The Jordan–Wigner solution of the XY model in a field on a pentagon

Each site has a spin ½ with Pauli matrices X, Y, Z, and a string is a product of these. Enclose the lowest eigenvalue E₀ of
  (a) H = X₁X₂ + X₂X₃ + X₃X₄ + X₄X₅ + X₁X₅ + Y₁Y₂ + Y₂Y₃ + Y₃Y₄ + Y₄Y₅ + Y₁Y₅ − Z₁ − Z₂ − Z₃ − Z₄ − Z₅
  (b) H = −X₁X₂ − X₂X₃ − X₃X₄ − X₄X₅ − X₁X₅ − Y₁Y₂ − Y₂Y₃ − Y₃Y₄ − Y₄Y₅ − Y₁Y₅ − Z₁ − Z₂ − Z₃ − Z₄ − Z₅

Bounds, including intermediate ones, are rounded outwards (lower ones down, upper ones up). Percentages come from the rounded numbers as printed.

(a) Let aⱼ = Z₁⋯Zⱼ₋₁Xⱼ and bⱼ = Z₁⋯Zⱼ₋₁Yⱼ, which all anticommute and square to 1. The parity Π = Z₁Z₂Z₃Z₄Z₅ commutes with H. Then X₁X₂ = ia₂b₁, X₂X₃ = ia₃b₂, X₃X₄ = ia₄b₃, X₄X₅ = ia₅b₄, X₁X₅ = −ia₁b₅Π, Y₁Y₂ = ia₁b₂, Y₂Y₃ = ia₂b₃, Y₃Y₄ = ia₃b₄, Y₄Y₅ = ia₄b₅, Y₁Y₅ = −ia₅b₁Π, Z₁ = −ia₁b₁, Z₂ = −ia₂b₂, Z₃ = −ia₃b₃, Z₄ = −ia₄b₄, Z₅ = −ia₅b₅. So H = Σ Mⱼₖ iaⱼbₖ in each sector. Rotating the a's and the b's separately makes M diagonal, so the levels are Σ ±ε over its singular values ε. The level −Σε has Π = sign det M, and each change of a sign flips Π.

For Π = 1, M = [[1, 1, 0, 0, −1], [1, 1, 1, 0, 0], [0, 1, 1, 1, 0], [0, 0, 1, 1, 1], [−1, 0, 0, 1, 1]] and MMᵀ = [[3, 2, 1, −1, −2], [2, 3, 2, 1, −1], [1, 2, 3, 2, 1], [−1, 1, 2, 3, 2], [−2, −1, 1, 2, 3]], with characteristic polynomial x⁵ − 15x⁴ + 65x³ − 65x² + 15x − 1 = (x − 1)(x² − 7x + 1)². Its roots x = ε² give
  ε² = 1, so ε = 1
  ε² = 7/2 − 3√5/2, so 0.381 < ε < 0.382, twice
  ε² = 7/2 + 3√5/2, so 2.618 < ε < 2.619, twice
As det M = −1, the lowest mode must be excited. The lowest level is at least −0.382 − 1 − 2.619 − 2.619 + 0.381 = −6.239 and at most −6.235.

For Π = −1, M = [[1, 1, 0, 0, 1], [1, 1, 1, 0, 0], [0, 1, 1, 1, 0], [0, 0, 1, 1, 1], [1, 0, 0, 1, 1]] and MMᵀ = [[3, 2, 1, 1, 2], [2, 3, 2, 1, 1], [1, 2, 3, 2, 1], [1, 1, 2, 3, 2], [2, 1, 1, 2, 3]], with characteristic polynomial x⁵ − 15x⁴ + 65x³ − 105x² + 55x − 9 = (x − 9)(x² − 3x + 1)². Its roots x = ε² give
  ε² = 9, so ε = 3
  ε² = 3/2 − √5/2, so 0.618 < ε < 0.619, twice
  ε² = 3/2 + √5/2, so 1.618 < ε < 1.619, twice
As det M = 3, the lowest mode must be excited. The lowest level is at least −0.619 − 1.619 − 1.619 − 3 + 0.618 = −6.239 and at most −6.235.

So −6.239 ≤ E₀ ≤ −6.235, and these bounds do not separate the two parities. The term-by-term bound, −15, is 140% deeper than this lower bound.

(b) For Π = 1, M = [[1, −1, 0, 0, 1], [−1, 1, −1, 0, 0], [0, −1, 1, −1, 0], [0, 0, −1, 1, −1], [1, 0, 0, −1, 1]] and MMᵀ = [[3, −2, 1, −1, 2], [−2, 3, −2, 1, −1], [1, −2, 3, −2, 1], [−1, 1, −2, 3, −2], [2, −1, 1, −2, 3]], with characteristic polynomial x⁵ − 15x⁴ + 65x³ − 105x² + 55x − 9 = (x − 9)(x² − 3x + 1)². Its roots x = ε² give
  ε² = 9, so ε = 3
  ε² = 3/2 − √5/2, so 0.618 < ε < 0.619, twice
  ε² = 3/2 + √5/2, so 1.618 < ε < 1.619, twice
As det M = 3, no mode need be excited. The lowest level is at least −0.619 − 0.619 − 1.619 − 1.619 − 3 = −7.476 and at most −7.472.

For Π = −1, M = [[1, −1, 0, 0, −1], [−1, 1, −1, 0, 0], [0, −1, 1, −1, 0], [0, 0, −1, 1, −1], [−1, 0, 0, −1, 1]] and MMᵀ = [[3, −2, 1, 1, −2], [−2, 3, −2, 1, 1], [1, −2, 3, −2, 1], [1, 1, −2, 3, −2], [−2, 1, 1, −2, 3]], with characteristic polynomial x⁵ − 15x⁴ + 65x³ − 65x² + 15x − 1 = (x − 1)(x² − 7x + 1)². Its roots x = ε² give
  ε² = 1, so ε = 1
  ε² = 7/2 − 3√5/2, so 0.381 < ε < 0.382, twice
  ε² = 7/2 + 3√5/2, so 2.618 < ε < 2.619, twice
As det M = −1, no mode need be excited. The lowest level is at least −0.382 − 0.382 − 1 − 2.619 − 2.619 = −7.002 and at most −6.998.

So −7.476 ≤ E₀ ≤ −7.472, and the ground state has Π = 1. The term-by-term bound, −15, is 101% deeper than this lower bound.